Diffusion coefficient of a lattice gas whose particles have two internal states

Each site of an infinite chain is empty (0) or holds one particle, in state X or Y. Strings of adjacent sites change at these rates:
X0 ⇌ 0X: 4 both ways
XY ⇌ YX: 1 both ways
X ⇌ Y: 1/4 forward, 1/12 back
XX ⇌ YY: 1 forward, 1/9 back
In equilibrium the sites are independent, and 0, X, Y have probabilities 1/5, 1/5, 3/5. Particles are conserved, so there is no gap: if nothing else is conserved, hydrodynamics predicts that a wave of small wave number k relaxes at the rate Dk². Bound the Green–Kubo coefficient D.

Bounds are rounded outwards (lower ones down, upper ones up). Percentages come from the printed bounds, and the one after “at least” is rounded down.

The density is 4/5, and the particle number's variance per site is χ = 4/25. By the Varadhan–Spohn formula, Dχ is the infimum of ΣPc(d + δG)². The sum is over the forward moves, of probability P, rate c and particle displacement d, and δG is the change in any weighted count G of local patterns. G = 0 gives Dχ ≤ (1/25)(4) = 4/25, so D ≤ 1.

Upper bounds. Let N count a pattern, with * for any site. Scaling one count optimally removes b²/A, where b = ΣPc·d·δG and A = ΣPc·δG². For G = N(XY) − N(YX), the flux Pc splits by (d, δG), apart from (0, 0), as (0, −2): 3/625, (0, −1): 33/625, (0, 1): 9/625, (1, 0): 16/625, (1, 1): 48/625, (1, 2): 36/625. The distinct gains from a pattern of up to 3 sites that contains no 0, alone or less its mirror image:
G | b | A | D ≤
N(XY) | 12/125 | 249/1250 | 0.7109
N(XXY) | 12/625 | 0.08741 | 0.9737
N(XYY) | 36/625 | 0.1304 | 0.8410
N(XY) − N(YX) | 24/125 | 246/625 | 0.4147
N(XXY) − N(YXX) | 24/625 | 0.07382 | 0.8752
N(XYY) − N(YYX) | 72/625 | 0.2241 | 0.6299
Together, N(XY) − N(YX) and N(X*Y) − N(Y*X) have A = [[246,−64], [−64,170]]/625 and b = (24/125, 0). The weights −A⁻¹b = (−0.541, −0.204) remove b·A⁻¹b, and give D ≤ 0.3511.

Lower bounds. Take other reversible rates a, of either sign, on the same moves, such that forward minus backward rates in a window equal h(window less its last site) − h(window less its first). Then ΣPa·δG = 0 for every G, and Cauchy–Schwarz gives Dχ ≥ (ΣPad)²/Σ(Pa²/c).
With each rule padded to 2 sites (an odd extra site goes on the right), take a = 20 for X0→0X, 19 for XY→YX, 3 for XX→YX, 1 for XY→YY, −3 for XX→YY, and otherwise 0. Then h = 20[X], where brackets test a pattern. So Dχ ≥ (4/5)²/(248/5), and D ≥ 5/62.
With each rule padded to 3 sites (an odd extra site goes on the right), take a = 107 for X00→0X0, 107 for X0X→0XX, 107 for X0Y→0XY, 65 for XY0→YX0, 47 for XYX→YXX, 48 for XYY→YXY, 45 for 0XX→0YX, 42 for 0XY→0YY, −9 for XXX→XYX, −9 for XXY→XYY, −27 for YX0→YY0, −2 for YXY→YYY, −45 for XX0→YY0, 9 for XXX→YYX, 6 for XXY→YYY, and otherwise 0. Then h = 107[X*] − 45[XX] − 42[XY] + 15[YX] + 14[YY]. So Dχ ≥ (107/25)²/(768.2), and D ≥ 0.1490.

Optimizing over all patterns, or all such rates, within a window:
sites | independent choices of a | D ≥ | D ≤ | seconds
2 | 2 | 0.08064 | 0.4147 | <0.01
3 | 6 | 0.1491 | 0.3392 | 0.01
4 | 19 | 0.2576 | 0.3233 | 0.1
5 | 55 | 0.2825 | 0.3199 | 0.9
6 | 168 | 0.3029 | – | 1

So 0.3029 ≤ D ≤ 0.3199, a width of 5.3% of the upper bound. The uncorrelated estimate G = 0 is too high by at least 212%. With the same rates at other densities (a on 5 sites, G on 4):
density | bound from G = 0 | D ≥ | D ≤
4/13 | 1.000 | 0.5569 | 0.6340
4/7 | 1.000 | 0.3778 | 0.4405
12/13 | 1.000 | 0.2442 | 0.2731
36/37 | 1.000 | 0.2305 | 0.2548